A sum of squares for the Hubbard model on a star with three arms

The operator cᵢσ removes an electron of spin σ, with nᵢσ = c†ᵢσcᵢσ and nᵢ = nᵢ↑ + nᵢ↓. Summing over both spins, over all sites and over the bonds 1–2, 1–3, 1–4, H = −Σ t(c†ᵢσcⱼσ + h.c.) + Σ U nᵢ↑nᵢ↓. There are N particles. Enclose the lowest eigenvalue E₀ for
  t = 2; U = 3; N = 3

Bounds are rounded outwards (lower ones down, upper ones up). Unless stated otherwise, percentages come from the rounded numbers as printed.

The aim is to write the energy as a constant plus squares A†A, whose means cannot be negative. H is unchanged by complex conjugation, ↑ ↔ ↓ and the site permutations (2 3 4) and (2 3). Average the ground state over the group that these generate, and write ≃ between operators that then have equal means. Then H ≃ −24c†₁↑c₂↑ + 3n₁↑n₁↓ + 9n₂↑n₂↓. Take
  A₁ = 9c₁↑ − 5c₂↑ − 6c₃↑ − 5c₄↑ + 2n₁↓c₁↑ + n₂↓c₂↑ + n₃↓c₃↑ + n₄↓c₄↑
    A₁†A₁ = 81n₁↑ + 25n₂↑ + 36n₃↑ + 25n₄↑ + 40n₁↑n₁↓ − 9n₂↑n₂↓ − 11n₃↑n₃↓ − 9n₄↑n₄↓ − (45c†₁↑c₂↑ + 54c†₁↑c₃↑ + 45c†₁↑c₄↑ − 30c†₂↑c₃↑ − 25c†₂↑c₄↑ − 30c†₃↑c₄↑ + 10n₁↓c†₁↑c₂↑ + 12n₁↓c†₁↑c₃↑ + 10n₁↓c†₁↑c₄↑ − 9n₂↓c†₁↑c₂↑ + 6n₂↓c†₂↑c₃↑ + 5n₂↓c†₂↑c₄↑ − 9n₃↓c†₁↑c₃↑ + 5n₃↓c†₂↑c₃↑ + 5n₃↓c†₃↑c₄↑ − 9n₄↓c†₁↑c₄↑ + 5n₄↓c†₂↑c₄↑ + 6n₄↓c†₃↑c₄↑ − 2n₁↓n₂↓c†₁↑c₂↑ − 2n₁↓n₃↓c†₁↑c₃↑ − 2n₁↓n₄↓c†₁↑c₄↑ − n₂↓n₃↓c†₂↑c₃↑ − n₂↓n₄↓c†₂↑c₄↑ − n₃↓n₄↓c†₃↑c₄↑ + h.c.) ≃ 81n₁↑ + 86n₂↑ − 288c†₁↑c₂↑ + 170c†₂↑c₃↑ + 40n₁↑n₁↓ − 29n₂↑n₂↓ − 64n₁↑c†₁↓c₂↓ + 54n₂↑c†₁↓c₂↓ − 64n₂↑c†₂↓c₃↓ + 12n₁↑n₂↑c†₁↓c₂↓ + 6n₂↑n₃↑c†₂↓c₃↓
  A₂ = 9c†₁↑ + 5c†₂↑ + 6c†₃↑ + 5c†₄↑ − 2n₁↓c†₁↑ − n₂↓c†₂↑ − n₃↓c†₃↑ − n₄↓c†₄↑
    A₂†A₂ = 167 − 81n₁↑ − 32n₁↓ − 25n₂↑ − 9n₂↓ − 36n₃↑ − 11n₃↓ − 25n₄↑ − 9n₄↓ + 32n₁↑n₁↓ + 9n₂↑n₂↓ + 11n₃↑n₃↓ + 9n₄↑n₄↓ − (45c†₁↑c₂↑ + 54c†₁↑c₃↑ + 45c†₁↑c₄↑ + 30c†₂↑c₃↑ + 25c†₂↑c₄↑ + 30c†₃↑c₄↑ − 10n₁↓c†₁↑c₂↑ − 12n₁↓c†₁↑c₃↑ − 10n₁↓c†₁↑c₄↑ − 9n₂↓c†₁↑c₂↑ − 6n₂↓c†₂↑c₃↑ − 5n₂↓c†₂↑c₄↑ − 9n₃↓c†₁↑c₃↑ − 5n₃↓c†₂↑c₃↑ − 5n₃↓c†₃↑c₄↑ − 9n₄↓c†₁↑c₄↑ − 5n₄↓c†₂↑c₄↑ − 6n₄↓c†₃↑c₄↑ + 2n₁↓n₂↓c†₁↑c₂↑ + 2n₁↓n₃↓c†₁↑c₃↑ + 2n₁↓n₄↓c†₁↑c₄↑ + n₂↓n₃↓c†₂↑c₃↑ + n₂↓n₄↓c†₂↑c₄↑ + n₃↓n₄↓c†₃↑c₄↑ + h.c.) ≃ 167 − 113n₁↑ − 115n₂↑ − 288c†₁↑c₂↑ − 170c†₂↑c₃↑ + 32n₁↑n₁↓ + 29n₂↑n₂↓ + 64n₁↑c†₁↓c₂↓ + 54n₂↑c†₁↓c₂↓ + 64n₂↑c†₂↓c₃↓ − 12n₁↑n₂↑c†₁↓c₂↓ − 6n₂↑n₃↑c†₂↓c₃↓
  A₃ = c†₂↓c₁↓ − 3n₂↑n₂↓
    A₃†A₃ = n₁↓ − n₁↓n₂↓ + 9n₂↑n₂↓ − (3n₂↑c†₁↓c₂↓ + h.c.) ≃ n₁↑ − n₁↑n₂↑ + 9n₂↑n₂↓ − 6n₂↑c†₁↓c₂↓
  (Σn − 3) ≃ −3 + 2n₁↑ + 6n₂↑, whose mean is 0
Let W = A₁†A₁ + A₂†A₂ + 18A₃†A₃ + 5(Σn − 3), and compare it with the energy term by term:
operator | coefficient in W | in 24H
c†₁↑c₂↑ | −288 − 288 = −576 | −576
n₁↑n₁↓ | 40 + 32 = 72 | 72
n₂↑n₂↓ | −29 + 29 + 18·9 = 162 | 216
n₁↑ | 81 − 113 + 18 + 5·2 = −4 | 0
n₂↑c†₁↓c₂↓ | 54 + 54 + 18·(−6) = 0 | 0
n₂↑ | 86 − 115 + 5·6 = 1 | 0
c†₂↑c₃↑ | 170 − 170 = 0 | 0
n₁↑c†₁↓c₂↓ | −64 + 64 = 0 | 0
n₂↑c†₂↓c₃↓ | −64 + 64 = 0 | 0
n₁↑n₂↑c†₁↓c₂↓ | 12 − 12 = 0 | 0
n₂↑n₃↑c†₂↓c₃↓ | 6 − 6 = 0 | 0
n₁↑n₂↑ | 18·(−1) = −18 | 0
1 | 167 + 5·(−3) = 152 | 0
So 24H ≃ W − 152 + 4n₁↑ − n₂↑ + 18n₁↑n₂↑ + 54n₂↑n₂↓. As ⟨W⟩ ≥ 0 and products of n's have means in [0, 1] and the other terms in [−½, ½], E₀ ≥ (−152 − 1)/24 = −51/8 = −6.375.

For an upper bound, take the state (unnormalized; a ket lists its sites' occupations 0, ↑, ↓ or 2, and its own creation operators stand in the order of those sites, ↑ before ↓):
  4|2↑00⟩ − 3|20↑0⟩ − 3|↑↑↓0⟩ − 4|↑↑0↓⟩ − 2|↑↓↑0⟩ + 3|↑0↑↓⟩ + 6|↓↑↑0⟩ + 4|↓↑0↑⟩ − 2|02↑0⟩ + 2|0↑20⟩ + 4|0↑↑↓⟩ − 3|0↑↓↑⟩ on sites 1, 2, 3 and 4, with ⟨c†₁↑c₂↑⟩ = 17/74, ⟨c†₁↓c₂↓⟩ = 9/74, ⟨c†₁↑c₃↑⟩ = 23/74, ⟨c†₁↓c₃↓⟩ = 9/37, ⟨c†₁↑c₄↑⟩ = ⟨n₁↑n₁↓⟩ = 25/148, ⟨c†₁↓c₄↓⟩ = 49/148, ⟨n₂↑n₂↓⟩ = ⟨n₃↑n₃↓⟩ = 1/37, ⟨n₄↑n₄↓⟩ = 0
This gives −4·(17/74) − 4·(9/74) − 4·(23/74) − 4·(9/37) − 4·(25/148) − 4·(49/148) = −208/37 from the hopping and 3·(25/148) + 6·(1/37) = 99/148 from the interaction. So ⟨H⟩ = −733/148 ≤ −4.9527.

Hence −6.375 ≤ E₀ ≤ −4.9527, a gap of 25% of the energy that the trial state gains by hopping (5.622). Numerically (uncertified) E₀ ≈ −5.7390, so the upper bound has 55% of the slack. Of the unrounded lower bound's slack in the ground state, in shares rounded to add up, the squares in turn hold 7%, 14%, 39%, and the leftover terms 40%.